CO₃²⁹⁺ as an even chain: a lower bound from the local energy, built term by term

An electron moves around these fixed nuclei, with positions (x, y, z) in bohr:
  1: charge 6 at (0, 0, −0.877)
  2: charge 8 at (0, 0, −0.377)
  3: charge 8 at (0, 0, 0.123)
  4: charge 8 at (0, 0, 0.623)
E is the ground-state energy. In atomic units, without the constant repulsion between the nuclei, H = −∇²/2 + V, where V is the sum over the nuclei of −(charge)/(distance from the nucleus). Write Δ for ∇².
A variational calculation with many Gaussians gives E ≈ −71.70 (computed). The task is to prove a lower bound without a basis set.

Terms that are alike share a coefficient, and are written as sums:
  Σ_A is over nucleus 1
  Σ_B is over nucleus 2
  Σ_C is over nucleus 3
  Σ_D is over nucleus 4
  Σ_K is over the pair (1, 2), 0.50 apart
  Σ_L is over the pair (2, 3), 0.50 apart
  Σ_M is over the pair (3, 4), 0.50 apart
Inside a sum, a is the electron's distance from the first nucleus and b from the second. So |∇a| = 1 and Δa = 2/a, and c = ∇a·∇b is the cosine of the angle between the directions to the two nuclei. Also r² = x² + y² + z².

The local energy of φ = exp(−S) is
  W = Hφ/φ = V + ΔS/2 − |∇S|²/2.
For any state ψ, integration by parts gives ⟨ψ|H − W|ψ⟩ = ∫|∇ψ − ψ∇φ/φ|²/2 ≥ 0, so E ≥ inf W (Barta's inequality). Here S must be finite inside the region. It may have cusps, but no kink across a surface, which would add a delta function to W. W is concave in the coefficients of S, so optimizing them is a convex problem with one constraint for each configuration, and only a few constraints are active. Adding a multiple of f to S changes W at the rate Δf/2 − ∇S·∇f. It can raise the best bound by at most its coefficient times the sum of these rates, weighted by the active constraints' Lagrange multipliers. Limits are for ε → 0⁺. Where W diverges, the constraint is that its leading coefficient is not negative, and the rates are those of that coefficient. The rates use the printed coefficients. Multipliers and optimized values are only computed. The multipliers add up to 1, apart from those where W diverges, and negligible ones are left out. “Proved” means that W ≥ the bound was verified for all configurations by interval arithmetic on boxes, with 1/r as a coordinate far away, and with each pole bounded through its coefficient. Proved bounds are rounded down, and the gaps and their percentages come from the bounds and E as printed.

Start with S = α Σ_A(a) + β Σ_B(a) + γ Σ_C(a) + δ Σ_D(a), a product of orbitals on all the nuclei. W's poles at the nuclei must not be negative, so α ≥ 6, β ≥ 8, γ ≥ 8 and δ ≥ 8. But far away all the ∇a are parallel, so |∇S|² tends to at least 900, and the best bound is only −450. S needs each cusp only near its own nucleus.

Each new term comes from a scan of simple ones, with additive constants sized from the variational calculation. Every candidate in turn is added, with all the coefficients roughly optimized, and one is picked by how close its bound comes to the computed E, with a penalty for a long formula. The other candidates shown are sampled afterwards, favouring those that gain, but leaving out any that beat it or nearly tie. Pairs of the candidates shown are tried too, though some may be skipped. A pair is kept only if it looks clearly better than those tried that include the term picked and have no tiny coefficient. The search also tries dropping a term that it added earlier. These tries are reported only when they are adopted.

Round 1. About 320 candidates are tried for a term ηf, including these:
  f = Σ_C(1/(0.01 + a²)), Δf = Σ_C(8a²/(0.01 + a²)³ − 6/(0.01 + a²)²).
  f = Σ_K((a − b)²/(a + b)²), Δf = Σ_K(4(a − b)/(a(a + b)²) − 4(a − b)/(b(a + b)²) + 4(1 − c)/(a + b)² − 4(a − b)²/(a(a + b)³) − 4(a − b)²/(b(a + b)³) + 12(1 + c)(a − b)²/(a + b)⁴).
  f = ln(Σ_A(exp(−6a)) + Σ_B(exp(−6a)) + Σ_C(exp(−6a)) + 0.5 Σ_D(exp(−6a))).
  f = Σ_C(1/(0.1 + a²)), Δf = Σ_C(8a²/(0.1 + a²)³ − 6/(0.1 + a²)²).
  f = Σ_M(ln(0.03 + ab)), Δf = Σ_M(2a/(b(0.03 + ab)) + 2b/(a(0.03 + ab)) + 2c/(0.03 + ab) − a²/(0.03 + ab)² − b²/(0.03 + ab)² − 2abc/(0.03 + ab)²).
With all the coefficients optimized again:
  f | best η | bound
  Σ_C(1/(0.01 + a²)) | no gain (meaning under about 1% of what is left to gain)
  Σ_K((a − b)²/(a + b)²) | −3.0 | −183.7
  ln(Σ_A(exp(−6a)) + Σ_B(exp(−6a)) + Σ_C(exp(−6a)) + 0.5 Σ_D(exp(−6a))) | −1.4 | −73.9
  Σ_C(1/(0.1 + a²)) | no gain
  Σ_M(ln(0.03 + ab)) | 2.4 | −223.7
Keep ln(Σ_A(exp(−6a)) + Σ_B(exp(−6a)) + Σ_C(exp(−6a)) + 0.5 Σ_D(exp(−6a))), so that S = α Σ_A(a) + β Σ_B(a) + γ Σ_C(a) + δ Σ_D(a) + η ln(Σ_A(exp(−6a)) + Σ_B(exp(−6a)) + Σ_C(exp(−6a)) + 0.5 Σ_D(exp(−6a))).
With η = −1.41, δ = 0.8, γ = 0.15, β = 0.4 and α = 0.53, E ≥ −73.9 is proved, which leaves a gap of 2.2 to the computed E.
At the optimum, the active constraints are:
  (1) (0.13, 0, 0.12), 0.13 from nucleus 3: multiplier 0.96
  (2) (0, 0, −0.43), 0.053 from nucleus 2: multiplier 0.04
  (3) (ε, 0, 0.123), on nucleus 3: εW → γ − 5.57η − 8 (to three digits), multiplier 0.52

Round 2. About 320 candidates are tried for a term ζf, including these:
  f = ln(30 Σ_A(exp(−6a)) + Σ_B(exp(−6a)) + Σ_C(exp(−6a)) + Σ_D(exp(−6a))).
  f = ln(10 Σ_A(exp(−4a)) + Σ_B(exp(−4a)) + Σ_C(exp(−4a)) + Σ_D(exp(−4a))).
  f = ln(Σ_A(exp(−4a)) + 2 Σ_B(exp(−4a)) + Σ_C(exp(−4a)) + Σ_D(exp(−4a))).
  f = Σ_D(1/(0.1 + a²)), Δf = Σ_D(8a²/(0.1 + a²)³ − 6/(0.1 + a²)²).
One more from the sample is left out, because its weighted sum of rates is unreliable.
With all the coefficients optimized again:
  f | rates at (1), (2), (3) | weighted sum | best ζ | bound
  ln(30 Σ_A(exp(−6a)) + Σ_B(exp(−6a)) + Σ_C(exp(−6a)) + Σ_D(exp(−6a))) | 8.9, −47, −5.1 | 4.0 | 0.26 | −73.05
  ln(10 Σ_A(exp(−4a)) + Σ_B(exp(−4a)) + Σ_C(exp(−4a)) + Σ_D(exp(−4a))) | 5.7, −31, −2.8 | 2.8 | 0.33 | −73.16
  ln(Σ_A(exp(−4a)) + 2 Σ_B(exp(−4a)) + Σ_C(exp(−4a)) + Σ_D(exp(−4a))) | 5.4, −37, −2.8 | 2.2 | 0.39 | −73.25
  Σ_D(1/(0.1 + a²)) | 12, 12, 0 | 12 | 0.048 | −73.36
Keep ln(30 Σ_A(exp(−6a)) + Σ_B(exp(−6a)) + Σ_C(exp(−6a)) + Σ_D(exp(−6a))), so that S = α Σ_A(a) + β Σ_B(a) + γ Σ_C(a) + δ Σ_D(a) + η ln(Σ_A(exp(−6a)) + Σ_B(exp(−6a)) + Σ_C(exp(−6a)) + 0.5 Σ_D(exp(−6a))) + ζ ln(30 Σ_A(exp(−6a)) + Σ_B(exp(−6a)) + Σ_C(exp(−6a)) + Σ_D(exp(−6a))).
With ζ = 0.26, η = −1.67, δ = 0.95, γ = 0.03, β = −0.48 and α = 1.59, E ≥ −73.1 is proved, which leaves a gap of 1.4.
At the optimum, the active constraints are:
  (1) (0.13, 0, 0.16), 0.14 from nucleus 3: multiplier 0.57
  (2) (0.166, 0, −0.435), 0.18 from nucleus 2: multiplier 0.21
  (3) (0, 0, −0.05), 0.17 from nucleus 3: multiplier 0.2
  (4) (0, 0, 0.77), 0.15 from nucleus 4: multiplier 0.02
  (5) (ε, 0, 0.123), on nucleus 3: εW → γ − 5.57η − 5.11ζ − 8 (to three digits), multiplier 0.89
  (6) (ε, 0, −0.377), on nucleus 2: εW → β − 5.45η − 2.36ζ − 8 (to three digits), multiplier 0.49

Round 3. About 320 candidates are tried for a term κf, including these:
  f = 1/(0.03 + r²), Δf = 8r²/(0.03 + r²)³ − 6/(0.03 + r²)².
  f = 1/(0.01 + r²), Δf = 8r²/(0.01 + r²)³ − 6/(0.01 + r²)².
  f = ln(2 Σ_A(exp(−6a)) + Σ_B(exp(−6a)) + Σ_C(exp(−6a)) + Σ_D(exp(−6a))).
  f = Σ_B(ln(0.01 + a²)), Δf = Σ_B(6/(0.01 + a²) − 4a²/(0.01 + a²)²).
With all the coefficients optimized again:
  f | rates at (1), (2), (3), (4), (5), (6) | weighted sum | best κ | bound
  1/(0.03 + r²) | 410, 86, −2200, 44, 0, 0 | −190 | no gain
  1/(0.01 + r²) | 1100, 110, −11000, 47, 0, 0 | −1500 | no gain
  ln(2 Σ_A(exp(−6a)) + Σ_B(exp(−6a)) + Σ_C(exp(−6a)) + Σ_D(exp(−6a))) | 8.5, 16, −3.8, 24, −5.4, −5.2 | 0.57 | 0.37 | −72.88
  Σ_B(ln(0.01 + a²)) | −11, −34, 33, −17, 0, 0 | −7.2 | −0.0066 | −73.03
Keep ln(2 Σ_A(exp(−6a)) + Σ_B(exp(−6a)) + Σ_C(exp(−6a)) + Σ_D(exp(−6a))), so that S = α Σ_A(a) + β Σ_B(a) + γ Σ_C(a) + δ Σ_D(a) + η ln(Σ_A(exp(−6a)) + Σ_B(exp(−6a)) + Σ_C(exp(−6a)) + 0.5 Σ_D(exp(−6a))) + ζ ln(30 Σ_A(exp(−6a)) + Σ_B(exp(−6a)) + Σ_C(exp(−6a)) + Σ_D(exp(−6a))) + κ ln(2 Σ_A(exp(−6a)) + Σ_B(exp(−6a)) + Σ_C(exp(−6a)) + Σ_D(exp(−6a))).
With κ = 0.4, ζ = 0.18, η = −1.98, δ = 0.94, γ = 0.07, β = −0.28 and α = 1.3, E ≥ −72.9 is proved, which leaves a gap of 1.2.
At the optimum, the active constraints are:
  (1) (0.18, 0, 0.25), 0.22 from nucleus 3: multiplier 0.42
  (2) (0.124, 0, 0.103), 0.13 from nucleus 3: multiplier 0.25
  (3) (0.02, 0, −0.02), 0.14 from nucleus 3: multiplier 0.22
  (4) (0.13, 0, −0.46), 0.15 from nucleus 2: multiplier 0.1
  (5) (0, 0, 0.75), 0.13 from nucleus 4: multiplier 0.01
  (6) (ε, 0, 0.123), on nucleus 3: εW → γ − 5.57η − 5.11ζ − 5.43κ − 8 (to three digits), multiplier 1.7

Round 4. About 310 candidates are tried for a term νf, including these:
  f = Σ_L(ln(0.01 + (a − b)²)), Δf = Σ_L(4(a − b)/(a(0.01 + (a − b)²)) − 4(a − b)/(b(0.01 + (a − b)²)) + 4(1 − c)/(0.01 + (a − b)²) + 8(a − b)²(c − 1)/(0.01 + (a − b)²)²).
  f = ln(Σ_A(exp(−10a)) + Σ_B(exp(−10a)) + 5 Σ_C(exp(−10a)) + Σ_D(exp(−10a))).
  f = Σ_M((a − b)²), Δf = Σ_M(12 − 4a/b − 4b/a − 4c).
  f = Σ_L(ln(0.03 + (a − b)²)), Δf = Σ_L(4(a − b)/(a(0.03 + (a − b)²)) − 4(a − b)/(b(0.03 + (a − b)²)) + 4(1 − c)/(0.03 + (a − b)²) + 8(a − b)²(c − 1)/(0.03 + (a − b)²)²).
  f = ln(Σ_A(exp(−8a)) + 5 Σ_B(exp(−8a)) + Σ_C(exp(−8a)) + Σ_D(exp(−8a))).
With all the coefficients optimized again:
  f | rates at (1), (2), (3), (4), (5), (6) | weighted sum | best ν | bound
  Σ_L(ln(0.01 + (a − b)²)) | −5.8, −7.4, −0.28, −12, −2.7, −3.8 | −12 | −0.0016 | −72.86
  ln(Σ_A(exp(−10a)) + Σ_B(exp(−10a)) + 5 Σ_C(exp(−10a)) + Σ_D(exp(−10a))) | 36, 1.0, −15, 21, 28, −10 | −2.6 | −0.069 | −72.74
  Σ_M((a − b)²) | 4.9, 0.79, −5.3, −0.13, −6.3, −1.0 | −0.69 | −0.13 | −72.84
  Σ_L(ln(0.03 + (a − b)²)) | −4.9, −4.1, 23, −11, −2.5, −3.6 | −5.3 | −0.0061 | −72.85
  ln(Σ_A(exp(−8a)) + 5 Σ_B(exp(−8a)) + Σ_C(exp(−8a)) + Σ_D(exp(−8a))) | 32, 10, −4.9, 13, 21, −7.2 | 4.1 | 0.093 | −72.70
Keep ln(Σ_A(exp(−8a)) + 5 Σ_B(exp(−8a)) + Σ_C(exp(−8a)) + Σ_D(exp(−8a))), so that S = α Σ_A(a) + β Σ_B(a) + γ Σ_C(a) + δ Σ_D(a) + η ln(Σ_A(exp(−6a)) + Σ_B(exp(−6a)) + Σ_C(exp(−6a)) + 0.5 Σ_D(exp(−6a))) + ζ ln(30 Σ_A(exp(−6a)) + Σ_B(exp(−6a)) + Σ_C(exp(−6a)) + Σ_D(exp(−6a))) + κ ln(2 Σ_A(exp(−6a)) + Σ_B(exp(−6a)) + Σ_C(exp(−6a)) + Σ_D(exp(−6a))) + ν ln(Σ_A(exp(−8a)) + 5 Σ_B(exp(−8a)) + Σ_C(exp(−8a)) + Σ_D(exp(−8a))).
With ν = 0.09, κ = 0.55, ζ = 0.08, η = −2.16, δ = 0.9, γ = 0.014, β = 0.03 and α = 0.93, E ≥ −72.73 is proved, which leaves a gap of 1.0.

So far, S = 0.93 Σ_A(a) + 0.03 Σ_B(a) + 0.014 Σ_C(a) + 0.9 Σ_D(a) − 2.16 ln(Σ_A(exp(−6a)) + Σ_B(exp(−6a)) + Σ_C(exp(−6a)) + 0.5 Σ_D(exp(−6a))) + 0.08 ln(30 Σ_A(exp(−6a)) + Σ_B(exp(−6a)) + Σ_C(exp(−6a)) + Σ_D(exp(−6a))) + 0.55 ln(2 Σ_A(exp(−6a)) + Σ_B(exp(−6a)) + Σ_C(exp(−6a)) + Σ_D(exp(−6a))) + 0.09 ln(Σ_A(exp(−8a)) + 5 Σ_B(exp(−8a)) + Σ_C(exp(−8a)) + Σ_D(exp(−8a)))
gives E ≥ −72.73. The gap is 1.4% of the binding energy, −E.

The search went further. Those steps are left out, as each gained little or was not proved, but they did lead to a better bound. The best one proved is E ≥ −72.6, which leaves a gap of 0.90, and comes from
  S = 0.48 Σ_A(a) + 0.37 Σ_B(a) + 0.14 Σ_C(a) + 0.84 Σ_D(a) − 2.236 ln(Σ_A(exp(−6a)) + Σ_B(exp(−6a)) + Σ_C(exp(−6a)) + 0.5 Σ_D(exp(−6a))) − 0.07 ln(30 Σ_A(exp(−6a)) + Σ_B(exp(−6a)) + Σ_C(exp(−6a)) + Σ_D(exp(−6a))) + 1.2 ln(2 Σ_A(exp(−6a)) + Σ_B(exp(−6a)) + Σ_C(exp(−6a)) + Σ_D(exp(−6a))) + 0.16 ln(Σ_A(exp(−8a)) + 5 Σ_B(exp(−8a)) + Σ_C(exp(−8a)) + Σ_D(exp(−8a))) − 0.5 ln(0.03 Σ_A(exp(−6a)) + Σ_B(exp(−6a)) + Σ_C(exp(−6a)) + Σ_D(exp(−6a))).